Stretching zero-point energy of chlorine peroxide

Consider the 3 bonds of chlorine peroxide (SMILES ClOOCl), with the dihedral Cl–O–O–Cl near 85°, leaving out all other motion: 1 and 2 are O–Cl (1.751 Å, a = 1.88 Å⁻¹); 3 is O–O (1.363 Å, a = 2.32 Å⁻¹). With Δrᵢ a bond's extension and aᵢ its Morse parameter, let xᵢ = aᵢΔrᵢ ∈ ℝ, pᵢ = −i∂/∂xᵢ and yᵢ = 1 − exp(−xᵢ). Wilson's kinetic matrix and B3LYP/def2-TZVPP force constants, rounded and without couplings under 0.4%, give symmetric matrices g and f. In cm⁻¹, H = p·gp + y·fy, with

p·gp = 5.43(p₁² + p₂²) + 11.3p₃² − 3.4(p₁p₃ + p₂p₃),
y·fy = 15700(y₁² + y₂²) + 17700y₃² + 800y₁y₂ + 14000(y₁y₃ + y₂y₃).

Bound its lowest eigenvalue E. All claims are about this model, not about experiment.

Bounds, including any figure marked "at least", are rounded outwards (lower ones down, upper ones up); within lower bounds, ε and d·η/2 are rounded up, and the bonds' energies down, while the full N is shrunk slightly. The percentages below come from the printed numbers.

Uncoupled, each bond would be a Morse oscillator with energy √(gᵢᵢfᵢᵢ) − gᵢᵢ/4, in all 2·290.620 + 444.400 = 1025.640. Since |2gᵢⱼpᵢpⱼ| ≤ ε(gᵢᵢpᵢ² + gⱼⱼpⱼ²) for ε = |gᵢⱼ|/√(gᵢᵢgⱼⱼ), and likewise for f, paying for the cross terms leaves the shares (0.782, 0.782, 0.564) of the gᵢᵢ and (0.554, 0.554, 0.16) of the fᵢᵢ. So E ≥ 2·191.11 + 132.75 = 514.97, and with one quantum in bond 3 the next level is at least 770.91.

Completing a square with any vector field F(x) gives p·gp ≥ div F − F·g⁻¹F. Take F = N(y − η) for a matrix N with diagonal d, so that div F = Σdᵢ(1 − yᵢ), and put η = f⁻¹d/2. What remains is a quadratic form, and

E ≥ tr N − d·η/2 whenever f − Nᵀg⁻¹N ⪰ 0.

For N = diag(221.9, 221.9, 320.8) that matrix has the pivots 6160, 6160, 6.11, and E ≥ 764.6 − 1.89. The choice N = √(gf) makes the matrix vanish. Its trace is half the sum of the harmonic frequencies 476.5, 576.5, 855.7, which before their rounding is at least 954.35. It has d = (268.39, 268.39, 417.57) and η = (0.00489, 0.00489, 0.00793), whose unrounded values give d·η/2 ≤ 2.97. A rounded version that passes the test exactly is N = [268.38, −19.84, 11.89; −19.84, 268.38, 11.89; 77.66, 77.66, 417.56], which gives 951.35.

From above, take the product of exp(−bᵢ(1 − mᵢ)xᵢ + bᵢyᵢ), with b = (53.77, 53.77, 39.58) and means ⟨y⟩ = m = (0.00545, 0.00545, 0.00832). Its energy is 512.15 (kinetic) + 512.13 (variances) + 3.45 (m·fm). Ritz's method multiplies it by polynomials in y. Each distance below is to the best opposite bound, 951.38 or 951.85, relative to the anharmonic correction 2.97.

method | bound | distance | time
N diagonal | ≥ 762.71 | 6370% | 20 ms
N on bonds that meet (7 entries) | ≥ 925.8 | 877% | 20 ms
N full (9 entries) | ≥ 951.38 | 16% | 1 ms
degree 0 (1 function) | ≤ 1027.8 | 2570% | 20 ms
degree 2 (10 functions) | ≤ 960.0 | 290% | 20 ms
degree 4 (35 functions) | ≤ 952.9 | 51% | 20 ms
degree 6 (84 functions) | ≤ 951.96 | 20% | 30 ms
degree 8 (165 functions) | ≤ 951.85 | 16% | 30 ms

Temple's inequality cannot start, since 770.91 is 181 below the trial energy. So 951.38 ≤ E ≤ 951.85 for chlorine peroxide, and the uncoupled value is too high by at least 73.

Forcing some entries of N to zero, and maximizing its trace again, shows what the 2 kinds of pair with the largest |NᵢⱼNⱼᵢ| are worth; the loss is the fall in the lower bound. Couplings are relative to the geometric mean of the diagonal, and the correlation of the y's is the Ritz state's.

pairs | bonds | in g | in f | correlation | loss
(1,3) (2,3) | O–Cl, O–O | −0.217 | 0.420 | −0.329 | 120
(1,2) | O–Cl, O–Cl | 0 | 0.025 | 0.090 | 26

Gaps and ratios use the printed bounds unless stated. Intermediate decimals and uncertified values are each rounded from full precision. The final lower bound is that of the full N, kept to eight decimals. The rounded N that is printed proves less.